Delsarte–Yudin bounds for 100 particles on the sphere S⁷ with the long-range repulsion −r

N = 100 classical particles lie on the unit sphere in ℝ⁸, and r is the chord between two. The energy E sums −r over all 4950 pairs, and E₀ is its minimum.

Bounds are rounded outwards (lower ones down, upper ones up). Gaps come from the printed bounds.

With t = x·y = 1 − r²/2, a pair has f(t) = −(2 − 2t)^(1/2). The zonal polynomials of S⁷ are P₁ = t, P₂ = (8t² − 1)/7, P₃ = (10t³ − 3t)/7, P₄ = (40t⁴ − 20t² + 1)/21, P₅ = (56t⁵ − 40t³ + 5t)/21, P₆ = (896t⁶ − 840t⁴ + 180t² − 5)/231, … By the addition theorem, each structure factor S_k = 1 + (1/50) Σ_pairs P_k(t) is a sum of squares. For h = Σ c_k P_k,
E = 5000 c₀ − 50 h(1) + Σ_pairs (f − h) + 50 Σ_(k≥1) c_k S_k,
so E₀ ≥ 5000 c₀ − 50 h(1) if h ≤ f and c₁, c₂, … ≥ 0.

Where should h touch f? The uniform moments are ⟨t^j⟩ = 0, 1/8, 0, 3/80, 0, 1/64, … If S₁ to S_m vanished, a particle's 99 partners would have Σ t^j = 100⟨t^j⟩ − 1 = −1, 23/2, −1, 11/4, −1, 9/16, … up to j = m. Rule m, the Gauss or Radau quadrature for these sums, puts w partners at each root t of a polynomial. As f's derivatives are nonnegative, its Hermite interpolant there is an h ≤ f. Each has c_k ≥ 0, and proves E₀ ≥ 50 Σ w f. The last column is the rule's own 1 + Σ w P_(m+1)(t), which no real configuration can make negative. All entries are calculated from the unrounded t and w.
m | polynomial | t (w) | f(t) | lower bound | S_(m+1)
1 | 99t + 1 | −0.010 (99) | −1.421 | −7036 | −13
2 | (t + 1)(28t − 3) | −1 (10.48), 3/28 (88.52) | −2.000, −1.336 | −6962.7 | −13
3 | 26t² + 2t − 3 | −0.380 (45.39), 0.303 (53.61) | −1.662, −1.180 | −6934.81 | −2.6
4 | (t + 1)(30t² − 2t − 3) | −1 (1.72), −0.285 (52.6), 0.351 (44.68) | −2.000, −1.603, −1.139 | −6932.339 | −1.6
5 | 20t³ + 10t² − 4t − 1 | −0.685 (8.52), −0.193 (51.45), 0.378 (39.03) | −1.836, −1.545, −1.115 | −6931.747 | 1.7
At m = 6, the rule has a root outside (−1, 1). Rule 5 has S₇ = 2.5, S₈ = 0.34, S₉ = 0.084, S₁₀ = 1.4, S₁₁ = 1.3, and nothing negative up to k = 20, so by duality those degrees add nothing.

For an explicit h of degree 5, round the nodes to −0.7, −0.7, −0.2, −0.2, 0.4, 0.4 (doubled where h is tangent). Calculated unrounded and shown to 6 decimals, f's divided differences are
order 0: −1.843909, −1.843909, −1.549193, −1.549193, −1.095445, −1.095445
order 1: 0.542326, 0.589431, 0.645497, 0.756247, 0.912871
order 2: 0.09421, 0.112132, 0.184583, 0.26104
order 3: 0.035845, 0.065864, 0.127428
order 4: 0.027291, 0.055967
order 5: 0.026069
h = −1.843909 + 0.542326(t + 0.7) + 0.09421(t + 0.7)² + 0.035845(t + 0.7)²(t + 0.2) + 0.027291(t + 0.7)²(t + 0.2)² + 0.026069(t + 0.7)²(t + 0.2)²(t − 0.4)
= −1.414274 + 0.706581t + 0.176511t² + 0.094613t³ + 0.063788t⁴ + 0.026069t⁵
= −1.389818 + 0.738224 P₁ + 0.182355 P₂ + 0.079264 P₃ + 0.033489 P₄ + 0.009776 P₅.
Here f − h = (t + 0.7)²(t + 0.2)²(t − 0.4)² f⁽⁶⁾(ξ)/720 ≥ 0, h(1) = −0.34671 and E₀ ≥ −6931.76.

The best of 351 numerical descents has, numerically, 50 kinds of site, with t from −1 to 0.521. Its verified energy gives −6931.747 ≤ E₀ ≤ −6931.464. Random positions average −6877.17, so the correlation energy (the amount that the upper bound saves) is 54.29. Relative to the correlation energy, the gap is 193% at degree 1, 58% at 2, 6.2% at 3, 1.6% at 4 and 0.52% at 5.

Of the remaining gap of 0.283, Σ (f − h) supplies 98.3% (all shares are uncertified, and from unrounded values). Here the trial's pairs are assigned to the relaxed optimum's nearest shell in t:
r | partners, relaxed | partners, trial | share of gap
1.115 | 39.0 | 40.28 | 44.7%
1.545 | 51.5 | 49.12 | 25.0%
1.836 | 8.52 | 9.6 | 28.6%
The S_k supply 1.7%. Forbidding P_k at degree 5 adds the last column to the relative gap. A 0 means zero within the solvers' tolerance.
k | c_k | relaxed S_k | trial S_k | share of gap | loss
1 | 0.738 | 0 | 0 | 0% | 3000%
2 | 0.182 | 0 | 8.0×10⁻⁶ | under 0.1% | 191%
3 | 0.0785 | 0 | 0 | 0% | 49%
4 | 0.0328 | 0 | 0.0029 | 1.7% | 5.6%
5 | 0.00955 | 0 | 0 | 0% | 1.1%

No slack term can exceed the gap, so a ground state has every r ≥ 0.06 (by interval bounds on the last f − h; the trial's least is 0.979) and S₁ ≤ 0.283/(50c₁) ≤ 0.0077, or |Σx| ≤ 0.88.